Which cubic operators a lower bound can do without: NBr⁺ at 1.60 Å (doublet), in 6-31G

NBr⁺, with its nuclei 1.60 Å apart along z. We keep 11 electrons in 21 localized ROHF/6-31G orbitals of the doublet, and freeze 30 core electrons. Filled in Hartree–Fock: 1 = s(N), 2 = σ(N–Br), 3 = πx(N–Br), 4 = πy(N–Br), 5 = s(Br). Half filled: 6 = πx*(N–Br). Empty: 7 = πy*(N–Br), 8 = σ*(N–Br). Outer (empty, and beyond the valence shells): 9–12 = s, px, py, pz on N; 13–21 = s, px, py, pz, dxy, dyz, dz², dxz, dx²−y² on Br.

H is the Hamiltonian in these orbitals, defined by its integrals rounded to doubles, and E₀ is its lowest doublet energy, in this finite basis and not the continuum. Energies are in millihartree, measured from the Hartree–Fock energy, rounded to −2625.93758 hartree. Hartree–Fock means the solution that our iterations reach, which need not be the lowest. Bounds are proved, rounding errors included, and other numbers are only computed. The bounds are rounded outwards, and the windows between them come from the printed numbers. A solve can stop short of its optimum, usually by under 0.1 millihartree, so two solves of the same program can differ slightly.

A lower bound L comes from a semidefinite program that writes H − L as a sum of squares, plus terms that vanish at this electron number and spin. The P, Q and G conditions supply the squares O†O in which O is a sum of terms a_p a_q (P), of terms a†_p a†_q (Q), or of terms a†_p a_q and a constant (G). The T2′ condition supplies (C + u)†(C + u) + (C + v)(C + v)†, whose three-body parts cancel. Here C is a sum of cubic terms a†_p a_q a_r, and u and v are sums of single annihilators. We take the state with S_z = S, and use the terms of T2′ that change S_z by ½. The dual program minimizes the energy over one- and two-electron density matrices that give the vanishing terms a zero mean and no allowed square a negative one. No real state need have these relaxed density matrices. A square's mean is a quadratic form in its coefficients, so each condition says that this form's matrix has no negative eigenvalue. To write it, we normal-order the terms with respect to Hartree–Fock, and count distinct products of spin-orbital operators as orthonormal.

An upper bound comes from a trial state, for which we try two or more choices of orbitals and starting point, suggested by a rough solve with T2′, and keep the most promising. Apart from the bound, we compute the state's second-order perturbation correction, from a random sample of its terms if there are too many to sum.

A selected-CI trial state of about 1 million determinants in localized orbitals gives E₀ ≤ −176.7, and second-order perturbation theory would lower its energy by 0.04. P, Q and G give E₀ ≥ −221.2, so the window between the bounds is 44.5 wide.

The whole T2′ matrix has rows for 21³ = 9261 index triples pqr. It gives E₀ ≥ −179.5, a window of 2.8. We now shrink it. Each round tries removing each of several sets of triples, solves again, and keeps the removal that loses least per triple. We stop after 11 rounds, or sooner if we have lost 40% of the whole matrix's gain or have fewer than four candidates.

The sets are built from these groups of orbitals. A group's change in occupation is the sum of |occupation − Hartree–Fock occupation| over its orbitals.
group | orbitals | change in occupation in the trial state
s(N) | 1 | 0.040
σ(N–Br) | 2, 8 | 0.099
π(N–Br) | 3, 4, 6, 7 | 0.329
s(Br) | 5 | 0.014
outer s | 9, 13 | 0.014
outer p | 10–12, 14–16 | 0.031
outer d | 17–21 | 0.002

Two measures of a set come from the present certificate, before any new solve. Its weight is its share of the squared coefficients of all the cubic terms. Its deletion cost is the mean that the squares would have at the relaxed density matrices, where they now vanish, if we just deleted those terms.

We consider the sets of triples with at least k indices in a union of up to k groups, for k = 1, 2 or 3. A round's candidates are those that hold between 5% and 60% of the remaining triples, counting as one any that would remove the same triples. We measure them all, or a random 50 if there are more. If there are more than eight, we try the five with the lowest ratio of deletion cost to (triples removed)^1.5, and three others at random.

Round 1, with 9261 triples. We try 8 of the 59 candidates.
set | triples | weight | deletion cost
(a) at least two indices in outer d | 1325 | 25% | 0.00
(b) at least one index in outer d | 5165 | 44% | 3.6
(c) at least two indices in π(N–Br) ∪ outer s | 1836 | 22% | 85.6
(d) all three indices in outer p ∪ outer d | 1331 | 8.0% | 0.00
(e) at least two indices in outer p ∪ outer d | 4961 | 51% | 5.3
(f) all three indices in s(N) ∪ σ(N–Br) ∪ outer p | 729 | 9.6% | 19.6
(g) all three indices in σ(N–Br) ∪ s(Br) ∪ outer d | 512 | 11% | 14.5
(h) all three indices in outer s ∪ outer p ∪ outer d | 2197 | 12% | 0.29
Losses (here and below, from the unrounded bounds), smallest first: (d) 0.14, (a) 0.15, (h) 0.21, (e) 3.4, (g) 5.0, (b) 5.3, (f) 8.8, (c) 25.8.
We remove (h), which leaves E₀ ≥ −179.7, a window of 3.0.

Round 2, with 7064 triples. We try 8 of the 50 candidates.
set | triples | weight | deletion cost
(a) at least one index in σ(N–Br) | 2402 | 23% | 55.0
(b) at least one index in s(Br) | 1261 | 20% | 16.2
(c) at least two indices in outer p | 864 | 15% | 3.1
(d) at least two indices in outer d | 600 | 29% | 0.37
(e) at least one index in outer d | 3480 | 40% | 3.8
(f) at least two indices in s(Br) ∪ outer d | 1111 | 35% | 4.1
(g) at least two indices in outer s ∪ outer d | 1176 | 35% | 1.7
(h) at least two indices in outer p ∪ outer d | 2904 | 51% | 4.2
Losses, smallest first: (d) 0.10, (g) 1.3, (c) 2.3, (f) 3.0, (h) 3.3, (e) 5.3, (b) 12.3, (a) 30.8.
We remove (d), which leaves E₀ ≥ −179.8, a window of 3.1.

Round 3, with 6464 triples. We try 8 of the 46 candidates.
set | triples | weight | deletion cost
(a) at least one index in outer d | 2880 | 8.7% | 3.6
(b) at least two indices in σ(N–Br) ∪ π(N–Br) | 1836 | 32% | 109
(c) at least two indices in s(Br) ∪ outer p | 1429 | 33% | 12.9
(d) at least two indices in outer s ∪ outer p | 1536 | 44% | 14.8
(e) at least two indices in outer s ∪ outer d | 576 | 10% | 2.7
(f) at least two indices in outer p ∪ outer d | 2304 | 33% | 7.0
(g) all three indices in π(N–Br) ∪ s(Br) ∪ outer p | 1115 | 36% | 56.0
(h) all three indices in π(N–Br) ∪ outer p ∪ outer d | 1744 | 26% | 48.7
Losses, smallest first: (e) 1.2, (f) 3.2, (a) 5.2, (d) 7.3, (c) 8.7, (h) 12.7, (g) 15.6, (b) 34.9.
We remove (f), which leaves E₀ ≥ −183.1, a window of 6.4.

Round 4, with 4160 triples. We try 8 of the 48 candidates.
set | triples | weight | deletion cost
(a) at least one index in outer s | 1536 | 41% | 13.5
(b) at least one index in outer p | 1728 | 41% | 27.9
(c) at least one index in outer d | 1440 | 6.6% | 3.3
(d) at least two indices in s(N) ∪ s(Br) | 236 | 19% | 15.4
(e) at least two indices in π(N–Br) ∪ s(Br) | 1325 | 30% | 67.5
(f) at least two indices in outer s ∪ outer p | 672 | 35% | 5.0
(g) at least two indices in outer s ∪ outer d | 576 | 10% | 1.1
(h) all three indices in π(N–Br) ∪ s(Br) ∪ outer s | 335 | 19% | 32.0
Losses, smallest first: (g) 0.78, (f) 4.8, (c) 4.9, (d) 9.7, (h) 12.7, (a) 16.3, (b) 23.9, (e) 28.0.
We remove (g), which leaves E₀ ≥ −183.8, a window of 7.1.

Round 5, with 3584 triples. We try 8 of the 48 candidates.
set | triples | weight | deletion cost
(a) at least one index in s(Br) | 826 | 21% | 14.8
(b) at least one index in outer s | 960 | 34% | 13.2
(c) at least one index in outer p | 1728 | 45% | 27.7
(d) at least one index in outer d | 960 | 3.9% | 3.3
(e) at least two indices in σ(N–Br) ∪ outer d | 596 | 11% | 19.7
(f) at least two indices in outer s ∪ outer p | 576 | 29% | 3.7
(g) all three indices in s(N) ∪ π(N–Br) ∪ outer d | 500 | 23% | 36.0
(h) all three indices in σ(N–Br) ∪ s(Br) ∪ outer p | 189 | 7.5% | 11.2
Losses, smallest first: (f) 4.1, (d) 4.8, (h) 7.9, (e) 13.5, (a) 14.8, (b) 15.5, (g) 15.7, (c) 24.4.
We remove (d), which leaves E₀ ≥ −188.6, a window of 11.9.

Round 6, with 2624 triples. We try 8 of the 37 candidates.
set | triples | weight | deletion cost
(a) at least one index in s(Br) | 601 | 20% | 10.3
(b) at least one index in outer s | 960 | 36% | 12.2
(c) at least two indices in s(N) ∪ outer s | 202 | 25% | 15.0
(d) at least two indices in σ(N–Br) ∪ outer p | 752 | 20% | 24.7
(e) at least two indices in π(N–Br) ∪ outer p | 1504 | 44% | 64.7
(f) at least two indices in s(Br) ∪ outer s | 202 | 11% | 3.4
(g) at least two indices in s(Br) ∪ outer p | 370 | 12% | 4.1
(h) at least two indices in outer s ∪ outer p | 576 | 30% | 3.4
Losses, smallest first: (f) 2.8, (h) 3.7, (g) 3.8, (c) 9.3, (a) 10.9, (b) 14.0, (d) 16.8, (e) 25.4.
We remove (h), which leaves E₀ ≥ −192.3, a window of 15.6.

Round 7, with 2048 triples. We try 8 of the 38 candidates.
set | triples | weight | deletion cost
(a) at least one index in s(Br) | 529 | 27% | 10.3
(b) at least one index in outer s | 384 | 21% | 10.4
(c) at least one index in outer p | 1152 | 25% | 23.0
(d) at least two indices in π(N–Br) ∪ s(Br) | 950 | 47% | 55.9
(e) at least two indices in π(N–Br) ∪ outer p | 1216 | 39% | 61.5
(f) at least two indices in s(Br) ∪ outer s | 130 | 16% | 3.5
(g) at least two indices in s(Br) ∪ outer p | 298 | 16% | 4.3
(h) all three indices in σ(N–Br) ∪ π(N–Br) ∪ outer p | 864 | 34% | 57.6
Losses, smallest first: (f) 2.7, (g) 3.3, (b) 10.2, (a) 10.4, (c) 17.2, (h) 20.5, (d) 23.0, (e) 23.8.
We remove (g), which leaves E₀ ≥ −195.7, a window of 19.0.

Round 8, with 1750 triples. We try 8 of the 35 candidates.
set | triples | weight | deletion cost
(a) at least one index in σ(N–Br) | 890 | 51% | 39.9
(b) at least one index in s(Br) | 231 | 18% | 6.1
(c) at least one index in outer s | 378 | 17% | 9.7
(d) at least one index in outer p | 882 | 24% | 19.8
(e) at least two indices in σ(N–Br) ∪ outer p | 536 | 32% | 23.5
(f) all three indices in π(N–Br) ∪ outer s | 160 | 12% | 20.8
(g) all three indices in s(N) ∪ π(N–Br) ∪ s(Br) | 200 | 31% | 31.3
(h) all three indices in σ(N–Br) ∪ π(N–Br) ∪ outer p | 864 | 38% | 53.1
Losses, smallest first: (b) 7.1, (f) 8.2, (c) 9.9, (g) 13.2, (e) 14.7, (d) 15.0, (h) 19.1, (a) 21.5.
We remove (d), which leaves E₀ ≥ −210.7, a window of 34.0.

Of the 41.7 that the whole matrix gains over P, Q and G, 70% of the triples keep 99%, 39% of the triples keep 90% and 9.4% of the triples keep 25%.